Closed-form bounds for a benzenoid C₃₀H₁₈ hydrocarbon of seven rings in the Hubbard model

The molecule is C₃₀H₁₈, with the SMILES c1ccc2cc3cc4cc5c6ccccc6c6ccccc6c5cc4cc3cc2c1. Its 30 carbons, numbered in that order, have one π orbital each, and the 36 bonds are 1–2–…–30, 1–30, 4–29, 6–27, 8–25, 10–23, 11–16 and 17–22. The Hamiltonian is H = −t Σ hᵢⱼ + U Σ nᵢ↑nᵢ↓, where hᵢⱼ = Σσ (c†ᵢσ cⱼσ + h.c.) hops along a bond. Here t = 1 and U = 1, so energies are in units of t.

We bracket E₀, the lowest energy of this finite lattice model with 30 π electrons, from the bond graph and its spectrum. Working figures are rounded, while bounds come from interval arithmetic.

Bounds are rounded outwards (lower ones down, upper ones up), and working figures to the nearest. Gaps and percentages come from the printed bounds, and a percentage after “at least” is rounded down.

The graph is bipartite, with the 15 atoms 1, 3, 5, 7, 9, 11, 13, 15, 17, 19, 21, 23, 25, 27 and 29 on one sublattice and 15 on the other, so by Lieb's theorem the ground state has spin 0. Its adjacency matrix A has no zero eigenvalues, and the eigenvalues are ±x, where y = x² solves y¹⁵ − 36y¹⁴ + 576y¹³ − … − 441 = 0. So x = 2.57315, 2.41947, 2.15047, 1.97112, 1.80940, 1.47870, 1.45772, 1.30929, 1.29227, 1.09548, 1.07026, 0.81271, 0.73190, 0.65970 and 0.26211. Dropping the repulsion gives E₀ ≥ −2Σx ≥ −42.188.

At half filling the repulsion equals 0.5Σ(nᵢ − 1)². Give each atom all of its repulsion and half of each hop. Its d neighbours act as one orbital with hopping √d/2, so that star's lowest energy is 0.25 − √(0.0625 + d). With 18 of degree 2 and 12 of degree 3, E₀ ≥ −18×1.1862 − 12×1.5000 = −39.3516.

Langer and Mattis's bound splits H − 7.5 by spin, into two copies of Tσ + 0.25Σsᵢ(nᵢσ − ½), where Tσ is one spin's hopping and sᵢ = 2nᵢ,−σ − 1 = ±1 is conserved. With s the diagonal matrix of those signs, each is at least −½tr√(A² + 0.0625 − 0.25(As + sA)). Changing sign on one sublattice reverses only the last term, so by concavity it can be dropped:
E₀ ≥ 7.5 − tr√(A² + 0.0625) ≈ 7.5 − 2(2.5853 + 2.4324 + 2.1650 + 1.9869 + 1.8266 + 1.4997 + 1.4790 + 1.3329 + 1.3162 + 1.1236 + 1.0991 + 0.8503 + 0.7734 + 0.7055 + 0.3622) = −35.5762, and the certified bound is E₀ ≥ −35.577.

From above, the free determinant has double occupancy 1/4 on each atom, so E₀ ≤ 7.5 − 2Σx ≤ −34.687.

The free determinant Φ can also be mixed with Σ(nᵢ↑ − ½)(nᵢ↓ − ½)Φ. Φ's bond orders pᵢⱼ = (sign A)ᵢⱼ are 0.580 (1–2), 0.741 (1–30), 0.530 (3–4), 0.618 (4–5), 0.475 (4–29), 0.584 (5–6), 0.587 (6–7), 0.456 (6–27), 0.612 (7–8), 0.550 (8–9), 0.462 (8–25), 0.674 (9–10), 0.419 (10–11), 0.494 (10–23), 0.608 (11–12), 0.564 (11–16), 0.685 (12–13), 0.641 (13–14), 0.684 (14–15), 0.609 (15–16) and 0.417 (16–17) up to symmetry. Before rounding, they have Σp⁴ = 4.9398 over all pairs and Σp³ = 7.6939 over bonds. By Wick's theorem the new state has norm² v = (30 + 2×4.9398)/16 = 2.4925, and lies (42.1875 + 2×7.6939)/(4v) = 5.7749 above Φ. This two-state mixture has about −34.6875 + 2.88745 − √(2.88745² + v), and gives E₀ ≤ −35.090.

With the two-state mixture, −35.577 ≤ E₀ ≤ −35.090, a gap of 1.4% of that state's binding energy from separate atoms. A matrix-product state of bond dimension 200 reaches −35.147, so at least 11% of that gap is on the upper side. Redoing the closed-form constructions at other U gives:

U | E₀ ≥ | ≤ free determinant | ≤ two-state mixture | gap to the best of these
0.25 | −40.371 | −40.312 | −40.339 | 0.079%
0.5 | −38.669 | −38.437 | −38.543 | 0.33%
2 | −30.437 | −27.187 | −28.578 | 6.5%
3 | −26.382 | −19.687 | −22.347 | 18%
4 | −23.140 | −12.187 | −16.243 | 42%